Bounds on the pair-binding energy of a six-site cluster with 10 bonds in the attractive Hubbard model

The six sites have one orbital each, and the 10 bonds are 1–2–3–4–5–6, 1–4, 1–6, 2–4, 2–5 and 3–6. The Hamiltonian is H = −t Σ hᵢⱼ + U Σ nᵢ↑nᵢ↓, where hᵢⱼ = Σσ (c†ᵢσ cⱼσ + h.c.) hops along a bond. Here t = 1 and U = −8, so energies are in units of t.

E(N) is the lowest energy of this finite lattice model with N electrons and any spin. We bound Δ = E(6) + E(4) − 2E(5).

Bounds are rounded outwards (lower ones down, upper ones up). Differences and percentages come from the printed numbers.

The one-electron levels are −3.3923, −0.3254, 0 (twice), 1 and 2.7177, so five free electrons leave an open shell, with one in the two orbitals at 0.

energy | N = 4 | N = 5 | N = 6 | second difference
free electrons | −7.4354 | −7.4354 | −7.4354 | 0.0000
least interaction energy | −16 | −16 | −24 | −8
best determinant found (upper bounds) | −17.900 | −19.531 | −26.226 | −5.064
numerical eigenvector (upper bounds) | −18.708 | −20.073 | −26.726 | −5.288

The numerical eigenvectors have spins 0, 1/2 and 0. To prove Δ < 0, a lower bound on E(5) must exceed the mean of its neighbours' upper bounds, −22.717. For each N we minimize ⟨H⟩ over moments for which ⟨A†B⟩ is a positive semidefinite matrix and ⟨A†(Σnᵢ − N)⟩ = 0, averaging over the 12 permutations of the sites that preserve H, and verify the dual solution in interval arithmetic. For N = 5 every multiplet has a member with total Sᶻ = ½, so that is fixed too. At odd N, operators that lead to an impossible sector are set to annihilate the state. Rung 0 draws A and B from 1, cᵢσ, nᵢ, nᵢ↑nᵢ↓, cᵢ↑cᵢ↓ and the spins Sᵢ, and each later rung adds a family, all together with adjoints, spin-rotated images and i ↔ j.

rung | added | most moments | seconds | E(4) ≥ | E(5) ≥ | E(6) ≥ | Δ ≥ | Δ ≤
0 | – | 68 | 0.1 | −23.436 | −23.436 | −31.436 | −14.726 | 1.438
1 | nᵢ↓cᵢ↑ on the 6 sites | 94 | 0.2 | −19.349 | −21.471 | −27.585 | −6.788 | −2.492
2 | c†ⱼ↓cᵢ↑cᵢ↓ on the 10 bonds | 183 | 0.3 | −19.227 | −21.208 | −27.397 | −6.478 | −3.018
3 | nᵢcⱼ↑ on the 10 bonds | 290 | 0.5 | −18.760 | −20.629 | −26.810 | −5.424 | −4.176
4 | c†ᵢσ cⱼσ′ and cᵢσ cⱼσ′ on the 10 bonds | 361 | 0.9 | −18.757 | −20.601 | −26.801 | −5.412 | −4.232
5 | c†ₖ↓cᵢ↑cᵢ↓ on the 5 pairs i, k two bonds apart | 417 | 1.1 | −18.734 | −20.476 | −26.766 | −5.354 | −4.482
6 | nᵢcₖ↑ on the 5 pairs i, k two bonds apart | 445 | 1.2 | −18.726 | −20.398 | −26.755 | −5.335 | −4.638
7 | Sᶻᵢcⱼ↑ + S⁻ᵢcⱼ↓ on the 10 bonds | 610 | 2.3 | −18.719 | −20.370 | −26.749 | −5.322 | −4.694

Rung 1 is the first to prove Δ < 0, so no chemical potential makes N = 5 the ground state. Moving one electron between two separate copies that hold 5 each lowers their total energy by 4.694 to 5.322. The last brackets on the three energies are 0.011, 0.297 and 0.023 wide, which makes that on Δ 0.628 wide, or 12% of the trial states' |Δ|.

Rung 7 gives these bounds when it is told less about the sector. With only the mean number fixed, it admits an equal mixture of 4 and 6 electrons, so no list of operators could prove Δ < 0.

rung 7 with | E(4) ≥ | E(5) ≥ | E(6) ≥ | Δ ≥ | Δ ≤
no condition on Sᶻ | −18.719 | −22.758 | −26.749 | −5.322 | 0.082
only ⟨Σnᵢ⟩ = N | −18.719 | −22.760 | −26.751 | −5.324 | 0.086

These are some of the last rung's uncertified moments, with the symmetry-averaged trial states' in brackets.

moment | N = 4 | N = 5 | N = 6
⟨n₁⟩ | 0.442 (0.421) | 0.914 (0.998) | 1.270 (1.296)
⟨n₂⟩ | 0.721 (0.729) | 0.602 (0.542) | 0.626 (0.608)
⟨n₆⟩ | 1.234 (1.277) | 1.054 (0.923) | 0.936 (0.895)
Σ⟨nᵢ↑nᵢ↓⟩ | 1.722 (1.722) | 1.873 (1.854) | 2.741 (2.745)

Around other electron numbers, rung 7 gives:

N | E(N) ≥ | E(N) ≤ | Δ ≥ | trial Δ | Δ ≤
2 | −10.205 | −10.204 | – | – | –
3 | −12.129 | −12.093 | −4.738 | −4.726 | −4.654
4 | −18.719 | −18.708 | 4.917 | 5.250 | 5.272
5 | −20.370 | −20.073 | −5.322 | −5.288 | −4.694
6 | −26.749 | −26.726 | 4.810 | 5.329 | 5.375
7 | −28.272 | −28.050 | −5.064 | −5.028 | −4.584
8 | −34.415 | −34.402 | 4.912 | 5.161 | 5.187
9 | −35.620 | −35.593 | – | – | –